22 spin-polarized electrons in a two-dimensional parabolic dot

N = 22 spin-polarized electrons have H = Σ½(pᵢ² + rᵢ²) + ΣV(rᵢⱼ) on ℝ², in oscillator units, with V = 10/r for each of 231 pair distances r. The ratio of the oscillator length to the effective Bohr radius is thus 10. E is the ground-state energy.

Bounds are rounded outwards (lower ones down, upper ones up), and the constants in the Onsager bound in the safe direction. Gaps come from the printed numbers.

Filling shells gives 1 × 1 + 2 × 2 + 3 × 3 + 4 × 4 + 5 × 5 + 6 × 6 + 1 × 7 = 98 for V = 0, of which 97 is internal. Keeping fractions x of the internal kinetic energy and y of the trap leaves 97√(xy).

Tangent: convexity in r² gives 1/r ≥ 3/(2 × 6.15) − r²/(2 × 6.15³). Over 231 pairs that uses 22 × 10/6.15³ = 0.94580 of the trap, so E ≥ 1 + 97√0.05420 + 3465/6.15, at least 586.99.

Pairs: give them 0.7 of the kinetic energy and 0.98 of the trap, as 1.4p²/22 + 0.98r²/44 + 10/r each. Its levels are certified to be at least 2.5349 in odd states. So E ≥ 1 + 97√(0.3 × 0.02) + 231 × 2.5349 ≥ 594.07. Giving them everything, as Hall and Post do, yields 593.69.

Onsager: centre a countercharge 22 on the centre of mass, ρ = 0, with surface density ∝ √(8.15² − ρ²). In the plane its potential is at least 16.5π(1 − ρ²/132.845)/8.15, and its self-energy is 145.2π/8.15. Spreading each electron on a sphere of radius 8.15/√66 costs at most √66/8.15. As field energy is positive, ΣV + 0.957549 × ½Σρᵢ² ≥ 10 × (83.9556 − 21.9300) up to rounding, so E ≥ 1 + 97√0.042451 + 620.2560, at least 641.24.

From above, average the C(7, 1) determinants of least quanta at internal frequency Ω. By relative quanta q, with 1/r in units of √(πΩ/2):
q | pairs | ⟨1/r⟩ | product
1 | 8833/128 | 1/2 | 34.504
3 | 9143/128 | 3/8 | 26.786
5 | 3321/64 | 5/16 | 16.216
7 | 1803/64 | 35/128 | 7.703
9 | 1245/128 | 63/256 | 2.394
11 | 99/128 | 231/1024 | 0.174
The sum is 87.777, so the energy is 1 + 48.5(Ω + 1/Ω) + 1100.122√Ω, and Ω = 0.19 gives E ≤ 745.02.

Relative to the shift 745.02 − 98, the gaps are 24% for the tangent, 23% for pairs and 16% for Onsager, so 641.24 ≤ E ≤ 745.02.

For other N:
N | free | tangent point | tangent bound | radius | Onsager | Ω | upper
11 | 35 | 4.95 | 178.03 | 6.55 | 175.16 | 0.23 | 219.00
21 | 91 | 6.05 | 542.12 | 8.05 | 588.83 | 0.19 | 686.40
23 | 105 | 6.25 | 633.22 | 8.3 | 695.61 | 0.19 | 805.37
44 | 276 | 7.75 | 1896.31 | 10.25 | 2231.11 | 0.17 | 2471.85